A renormalized lower bound for the XXZ chain in a longitudinal field

Each site n ∈ ℤ has a spin ½, with Pauli matrices Xₙ, Yₙ, Zₙ, and

H = Σₙ [XₙXₙ₊₁ + YₙYₙ₊₁ + 1.5 ZₙZₙ₊₁ − 0.75 Zₙ].

Bound the ground-state energy per site, e, by consistent marginals that a matrix-product tensor compresses.

Bounds are rounded outwards (lower ones down, upper ones up). Gaps come from the printed numbers.

Turning every second spin by π about z makes the summand −XₙXₙ₊₁ − YₙYₙ₊₁ + 1.5 ZₙZₙ₊₁ − 0.75 Zₙ, and all below is in that frame. Take the matrix-product state with A(↑) = [[7, −4], [4, 0]] and A(↓) = [[−6, −4], [4, 1]]. On the entries 11, 12, 22 of a symmetric M, its transfer map M → ΣAMAᵀ is [[85, −8, 32], [4, −38, −4], [32, 8, 1]], with leading eigenvalue 95.71. Contracting with the left and right fixed points [[0.747, −0.015], [−0.015, 0.253]] and [[0.747, 0.015], [0.015, 0.253]] (shown rounded) gives ⟨XₙXₙ₊₁⟩ = 0.6266, ⟨YₙYₙ₊₁⟩ = 0.5052, ⟨ZₙZₙ₊₁⟩ = −0.5485 and ⟨Zₙ⟩ = 0.0812, so e ≤ −2.0154. Bond dimension χ = 48 gives e ≤ −2.1093. The best product state found has −1.5000, which puts the correlation energy at about 0.6093. Gaps to −2.1093, in brackets below, are fractions of that.

Minimizing the energy over density matrices of a window whose left and right marginals agree gives e ≥ −3.50001 on 2 sites (228%), −2.375 on 3 (44%), −2.351 on 4 (40%), −2.202 on 5 (15%), −2.201 on 6 (15%), −2.155 on 7 (7.5%) and −2.153 on 8 (7.2%), the last in 14 s.

Beyond six sites, keep only ω = (1⊗W⊗1)ρ(1⊗W⊗1)ᵀ, of side 4χ², where W sends the inner spins to the product of their matrices: ↑↑ → [[33, −28], [28, −16]], ↑↓ → [[−58, −32], [−24, −16]], ↓↑ → [[−58, 24], [32, −16]], ↓↓ → [[20, 20], [−20, −15]], and so on. If R and L multiply in one more spin's matrix on the right and on the left, the next length's ω′ ⪰ 0 has tr_right ω′ = (1⊗R)ω(1⊗R)ᵀ and tr_left ω′ = (L⊗1)ω(L⊗1)ᵀ. The state is also averaged over the rotation by π about z, which the six-site ρ must respect. The true state meets all these conditions whatever the tensor, so each entry below is a lower bound on e. A column ends when it stalls, closes the gap or reaches a preset length.

sites | side of ρ | the tensor above | a χ = 3 tensor with energy −2.064 | a χ = 4 tensor with energy −2.099
8 | 256 | −2.155 (7.5%), 0.1 s | −2.153 (7.2%), 0.3 s | −2.153 (7.2%), 4 s
12 | 4096 | −2.146 (6.0%), 0.1 s | −2.129 (3.2%), 0.8 s | −2.128 (3.1%), 12 s
16 | 65536 | −2.146 (6.0%), 0.2 s | −2.125 (2.6%), 1 s | −2.122 (2.1%), 24 s
24 | 2²⁴ | not run | −2.122 (2.1%), 3 s | −2.1161 (1.1%), 44 s
32 | 2³² | not run | −2.121 (1.9%), 5 s | not run

Compression leaves a gap of 0.0068 at best in this table, 6.4 times smaller than the 0.0437 of eight full sites. A random χ = 2 tensor gives −2.150 (6.7%) on 12 sites. Altogether −2.1161 ≤ e ≤ −2.1093. The lower bound comes from the table's entry for 24 sites and χ = 4, and the upper from the state with χ = 48, by separate certificates that are not printed.

uncertified mean, in the turned frame | optimum on 24 sites, χ = 4 | a trial state of large χ
XₙXₙ₊₁ | 0.5435 | 0.5405
YₙYₙ₊₁ | 0.5431 | 0.5405
ZₙZₙ₊₁ | −0.6629 | −0.6598
Zₙ | 0.0468 | 0.0515